Ground-state conditions on ⟨Z⟩ for the spin-1/2 XXZ model in a field on the fluorite net, Δ = 2, h = 4

Spins 1/2 with Pauli matrices X, Y, Z sit on the infinite fluorite net (eight- and four-coordinated sites). Its 3D cell has three sites (A, B1, B2), and B1(1,0,0) is B1 shifted by (1,0,0) cells. Each cell's eight bonds are equivalent, with J = 1: A–B1, A–B1(1,0,0), A–B1(0,1,0), A–B1(0,0,−1), A–B2, A–B2(0,1,0), A–B2(−1,1,0), A–B2(0,1,1).
H = Σ J (XᵢXⱼ + YᵢYⱼ + Δ ZᵢZⱼ) − h Σ Zᵢ counts each bond once, with Δ = 2 and h = 4. Bound m(A), the mean of ⟨Z⟩ over the A sites, from both sides, for every periodic state that has the least energy per site, e.

Bounds and ranges are rounded outwards (lower ends down, upper ends up). Widths and percentages come from the printed numbers.

Let t be the mean of ⟨XX + YY⟩ over the bonds, z that of ⟨ZZ⟩ over the bonds and m(A), m(B) those of ⟨Z⟩ over each letter's sites. Then e = (8/3)t + (16/3)z − (4/3)m(A) − (8/3)m(B). Averaged over spin rotations about z, a bond has ⟨XX⟩ = ⟨YY⟩ = t/2. A ground state is stationary, ⟨[H, O]⟩ = 0 for any local O. It is also stable, ⟨P†[H, P]⟩ ≥ 0, as no local operator P can lower its energy (Bratteli–Kishimoto–Robinson). Both conditions are linear in the state, so they survive averaging over symmetries.

Call A site 0 and its neighbours B1, B2, B1(1,0,0), B1(0,1,0), B1(0,0,−1), B2(0,1,0), B2(−1,1,0), B2(0,1,1) sites 1 to 8. Then
  [H, X₀]/2i = −4Y₀ + 2Y₀Z₁ + 2Y₀Z₂ + 2Y₀Z₃ + 2Y₀Z₄ + 2Y₀Z₅ + 2Y₀Z₆ + 2Y₀Z₇ + 2Y₀Z₈ − Z₀Y₁ − Z₀Y₂ − Z₀Y₃ − Z₀Y₄ − Z₀Y₅ − Z₀Y₆ − Z₀Y₇ − Z₀Y₈
  [H, Y₀]/2i = 4X₀ − 2X₀Z₁ − 2X₀Z₂ − 2X₀Z₃ − 2X₀Z₄ − 2X₀Z₅ − 2X₀Z₆ − 2X₀Z₇ − 2X₀Z₈ + Z₀X₁ + Z₀X₂ + Z₀X₃ + Z₀X₄ + Z₀X₅ + Z₀X₆ + Z₀X₇ + Z₀X₈
For P = aX₀ + ibY₀, stability reads a²(4m(A) − 16z − 4t) + 2ab(−4 + 16m(B)) + b²(4m(A) − 16z − 4t) ≥ 0 for all real a and b. In particular a = ±b gives 8m(A) − 32z − 8t − 8 + 32m(B) ≥ 0 and 8m(A) − 32z − 8t + 8 − 32m(B) ≥ 0.
Stationarity of Y₀X₁, with equivalent strings merged and A(−1,0,0) as site 9, is
  m(A) − m(B) − 6⟨X₀X₁Z₂⟩ − 6⟨X₀X₁Z₃⟩ − 2⟨X₀X₁Z₆⟩ + 6⟨Y₀Y₁Z₉⟩ − 3⟨Y₀Z₁Y₉⟩ + 3⟨Z₀X₁X₂⟩ + 3⟨Z₀X₁X₃⟩ + ⟨Z₀X₁X₆⟩ = 0.

Any state bounds e from above. These repeat a unit along the given cell vectors, perhaps with commuting or disjoint gates on top, so that interval arithmetic can evaluate them on the infinite lattice.
optimized unit | repeated by | e ≤
six unentangled spins | (1,0,0) (1,−1,1) (0,1,1) | −6.6666
six spins with 16 commuting gates exp(−iθSᶻSᶻ), one a bond, in local axes | (1,0,0) (1,−1,1) (0,1,1) | −6.9252
one 15-site cluster | (1,0,2) (1,−1,−1) (0,2,1) | −6.8127
one 15-site cluster joined by three 4-site and one 3-site gate | (1,0,2) (1,−1,−1) (0,2,1) | −6.8918

The matrix ⟨P†Q⟩ over any list of operators is positive semidefinite in every state. A ground state averaged over symmetries keeps its energy, so entries can be equated under translations and 48 point operations, and many vanish or coincide by spin symmetries and time reversal. Optimizing over the remaining entries, or moments, is a semidefinite program, whose dual certificate is verified in interval arithmetic. Lists are centred on A and B1, with 1 included, and reach is the sum of an operator's sites' distances from the centre, in bonds. This positivity uses X, Y, Z to reach 3 (207+153); H's own bond strings to reach 3 (96+96); other Pauli strings on bonds to reach 1 (48+24). Stability uses X, Y, Z to reach 2 (63+81); bond strings to reach 1 (72+36). The equations come from those short products O of two listed operators whose commutator needs no new moment. Each row minimizes and maximizes m(A), and also e where no trial energy is assumed.
row | constraints | moments | equations | m(A) | width, of the possible 2 | e | seconds for m(A)
1 | positivity, and e at most the unentangled state's | 283 | 0 | −1.000 to −0.689 | 16% | ≥ −6.9357 | 3
2 | positivity, and e at most the best trial state's | 283 | 0 | −0.973 to −0.927 | 2.3% | ≥ −6.9357 | 3
3 | positivity and stationarity, with no trial state | 283 | 3 | −1.000 to 1.000 | 100% | −6.9357 to 9.3334 | 2
4 | row 3, and stability for P on one site | 283 | 3 | −0.964 to 0.967 | 97% | −6.9357 to −0.6666 | 3
5 | row 3, and stability for sums of one-site operators | 321 | 4 | −0.963 to 0.963 | 96% | −6.9357 to −0.7583 | 3
6 | row 5, with bond strings in those sums | 691 | 26 | −0.962 to 0.962 | 96% | −6.9357 to −1.4158 | 4
7 | row 6 without stationarity | 691 | 0 | −0.962 to 0.963 | 96% | −6.9357 to −1.4144 | 4
8 | row 6, and e at most the best trial state's | 691 | 26 | −0.962 to −0.934 | 1.4% | ≥ −6.9357 | 4
9 | row 8 with longer lists | 1798 | 69 | −0.961 to −0.949 | 0.60% | ≥ −6.9329 | 30

Row 9 takes products of spins two steps apart to reach 2 (360+252) for positivity and X, Y, Z to reach 3 (207+153) for stability. The trial energy alone (row 2) leaves a window of 0.046, stability and stationarity alone (row 6) leave 1.924, and together (row 8) they leave 0.028. With no wavefunction at all, the conditions prove e ≤ −1.4158, which is weaker than even the unentangled state.

The rows' certificates aren't printed. Row 9 gives the best lower bound on e, and a trial state the best upper one. So −6.9329 ≤ e ≤ −6.9252, which is 0.2586 to 0.2663 below the unentangled state's −6.6666. Diagonalizing 12 sites with periods (1,1,1) (1,−1,1) (1,−1,−1) gives an uncertified −6.9482, which the lower bound rules out for the infinite lattice.
The result is −0.961 ≤ m(A) ≤ −0.949, from row 9. The unentangled state has −1.000, which is ruled out, and the best trial state has −0.963, which is ruled out. Row 8 also bounds other symmetry-averaged means:
mean | proved range
t | −0.220 to −0.192
z | −0.954 to −0.940
m(B) | 0.960 to 0.981
XX on A–A(1,0,0) (2 steps apart) | 0.004 to 0.027
XX on A–B2(1,0,0) (3 steps apart) | −0.018 to 0.009
XX on A–B1(−1,0,0) (3 steps apart) | −0.019 to 0.012

At other fields, row 6 needs no trial state to give:
h | m(A) | e | width of e's range, relative to its lower end
1 | −0.962 to 0.962 | −5.9405 to −1.0475 | 82%
2 | −0.962 to 0.962 | −6.2706 to −1.0998 | 82%
3 | −0.962 to 0.962 | −6.6027 to −1.2162 | 82%
5 | −0.961 to 0.962 | −7.2689 to −1.7155 | 76%
6 | −0.961 to 0.962 | −7.6022 to −2.1154 | 72%
8 | −0.961 to 0.794 | −8.2690 to −3.4774 | 58%